Casimir bounds for spins 1 on a 15-site fragment of the simple cubic lattice

All 15 sites have spin s = 1. H = Σ J Sᵢ·Sⱼ over 20 bonds:
J = 4 on 1–3, 2–3, 2–8, 3–4, 3–5, 4–10, 6–13, 12–15, 13–14, 14–15
J = 3 on 1–6, 3–9, 5–12, 6–9, 9–12
J = 1 on 7–8, 8–9, 9–10, 9–14, 10–11
Bound E₀, the lowest of its 1.4×10⁷ energies, by splitting H into solvable pieces.

Bounds are rounded outwards (lower ones down, upper ones up). Gaps, the slack and its shares come from the printed numbers.

If H is a sum of pieces, E₀ is at least the sum of their lowest eigenvalues. S(A) sums the spins on the sites A, so S(A)² = Σ s(s+1) + 2Σ Sᵢ·Sⱼ. Two such spins of sizes a and b, coupled to c (written a ⊗ b → c), have S(A)·S(B) = [c(c+1) − a(a+1) − b(b+1)]/2. Images are under the 4 symmetries generated by (1 5)(6 12)(13 15) and (2 4)(7 11)(8 10).

Minimizing each bond, E₀ ≥ −10×4×1×(1 + 1) − 5×3×1×(1 + 1) − 5×1×(1 + 1) = −120. That would need S₉·S(3,6,8,10,12,14) = −6×2 = −12, below its minimum −7.

A star is a site with some of its neighbours. A linear program shares the couplings among stars:
  3 S₃·S(1,2,4,5,9) ≥ −3×1×(5 + 1) = −18
  S₃·S(1,2,4,5) ≥ −1×(4 + 1) = −5
  3 S₆·S(1,9,13) ≥ −3×1×(3 + 1) = −12; likewise S₁₂·S(5,9,15)
  S₈·S(2,7,9) ≥ −1×(3 + 1) = −4; likewise S₁₀·S(4,9,11)
  S₁₄·S(9,13,15) ≥ −1×(3 + 1) = −4
  S₁₃·S(6,14) ≥ −1×(2 + 1) = −3; likewise S₁₅·S(12,14)
  2 S₁₄·S(13,15) ≥ −2×1×(2 + 1) = −6
  3 S₂·S₈ ≥ −3×1×(1 + 1) = −6; likewise S₄·S₁₀
Pairs in several pieces get their full J: 3 + 1 = 4 on 1–3, 2–3, 2–8, 6–13; 2 + 2×1 = 4 on 13–14 (and pairs equivalent by symmetry). So E₀ ≥ −18 − 5 − 2×12 − 2×4 − 4 − 2×3 − 6 − 2×6 = −83. Bicliques such as S(1,9)·S(3,6) gain nothing.

Any state's mean energy bounds E₀ from above. A collinear state with 3, 6, 8, 10, 12, 14 down satisfies every bond and gives −10×4 − 5×3 − 5×1 = −60. In a coupled state Sᵢ acts as gᵢS(A) (projection theorem), with g = 1 at first. Joining A to B adds the energy K times the product S(A)·S(B), where K = Σ J gᵢgⱼ over the bonds between them:
  Align S(2,7) to 2: g = 1/2.
  Align S(4,11) to 2: g = 1/2.
  Align S(5,9) to 2: g = 1/2.
  Align S(13,15) to 2: g = 1/2.
  S(13,15) with S₁₄, 2 ⊗ 1 → 1: product (2 − 6 − 2)/2 = −3, K = 2×4×(1/2) = 4, energy −12; g scales by (6 − 3)/2 = 3/2 and −1/2.
  S(2,7) with S₈, 2 ⊗ 1 → 1: product (2 − 6 − 2)/2 = −3, K = 4×(1/2) + 1×(1/2) = 2.5, energy −7.5; g scales by (6 − 3)/2 = 3/2 and −1/2.
  S(4,11) with S₁₀, 2 ⊗ 1 → 1: product (2 − 6 − 2)/2 = −3, K = 4×(1/2) + 1×(1/2) = 2.5, energy −7.5; g scales by (6 − 3)/2 = 3/2 and −1/2.
  S(5,9) with S(13,14,15), 2 ⊗ 1 → 3: product (12 − 6 − 2)/2 = 2, K = 1×(−1/2)×(1/2) = −0.25, energy −0.5; g scales by (6 + 2)/12 = 2/3 and 1/3.
  S(5,9,13,14,15) with S₁₂, 3 ⊗ 1 → 2: product (6 − 12 − 2)/2 = −4, K = 2×3×(1/3) + 4×(1/4) = 3, energy −12; g scales by (12 − 4)/6 = 4/3 and −1/3.
  S₁ with S(5,9,12,13,14,15), 1 ⊗ 2 → 3: product (12 − 2 − 6)/2 = 2, K = 0, energy 0; g scales by (2 + 2)/12 = 1/3 and 2/3.
  S(1,5,9,12,13,14,15) with S₆, 3 ⊗ 1 → 2: product (6 − 12 − 2)/2 = −4, K = 3×(1/3) + 3×(8/27) + 4×(2/9) = 25/9, energy −100/9; g scales by (12 − 4)/6 = 4/3 and −1/3.
  S(2,7,8) with S(4,10,11), 1 ⊗ 1 → 2: product (6 − 2 − 2)/2 = 1, K = 0, energy 0; g scales by 1/2 and 1/2.
  S(1,5,6,9,12,13,14,15) with S(2,4,7,8,10,11), 2 ⊗ 2 → 4: product (20 − 6 − 6)/2 = 4, K = 2×1×(−1/4)×(32/81) = −16/81, energy −64/81; g scales by 1/2 and 1/2.
  S(1,2,4…15) with S₃, 4 ⊗ 1 → 3: product (12 − 20 − 2)/2 = −5, K = 4×(2/9) + 2×4×(3/16) + 4×(16/81) + 3×(16/81) = 611/162, energy −3055/162.
So E₀ ≤ −2×12 − 2×7.5 − 0.5 − 100/9 − 64/81 − 3055/162 = −1897/27, with S = 3.

method | certified E₀ | relative gap to −76.066
20 bonds | ≥ −120.000 | 58%
+ 109 stars | ≥ −83.000 | 9.1%
+ 6 bicliques | ≥ −83.000 | 9.1%
+ mixtures of S(A)², S(B)², S(A)·S(B) on pairs, ≤ 6 connected sites, stars or bicliques (0.5 s) | ≥ −83.000 | 9.1%
SDP, ⟨O†O⟩ ≥ 0 for O linear in the spins (48 moments, <0.1 s) | ≥ −120.001 | 58%
SDP, O quadratic (1869 moments, 3 s) | ≥ −76.676 | 0.80%
collinear | ≤ −60.000 | 21%
coupled | ≤ −70.259 | 7.6%
matrix-product state (80 multiplets kept, S = 3, 1 s) | ≤ −76.066 | 0

Uncertified ⟨Sᵢ·Sⱼ⟩, averaged over images, in the matrix-product state (coupled state in brackets): −1.213 (−1.049) on 1–3, −1.283 (−1.333) on 1–6, −1.074 (−0.938) on 2–3, −1.617 (−1.500) on 2–8, −1.078 (−0.988) on 3–9, −1.172 (−1.259) on 6–9, −1.357 (−0.944) on 6–13, −1.042 (−1.500) on 7–8, −0.905 (−0.395) on 8–9, −0.930 (−0.500) on 9–14, −1.398 (−1.500) on 13–14. The last split's slack, −76.066 + 83 = 6.934, divides among its pieces by how far their means in that state (from unrounded correlations) exceed their minima:
piece | mean | minimum | share with images
3 S₂·S₈ | −4.85 | −6 | 33%
3 S₆·S(1,9,13) | −11.44 | −12 | 16%
3 S₃·S(1,2,4,5,9) | −16.96 | −18 | 15%
S₈·S(2,7,9) | −3.56 | −4 | 13%
S₁₃·S(6,14) | −2.75 | −3 | 7%
S₃·S(1,2,4,5) | −4.57 | −5 | 6%
2 S₁₄·S(13,15) | −5.59 | −6 | 6%
S₁₄·S(9,13,15) | −3.73 | −4 | 4%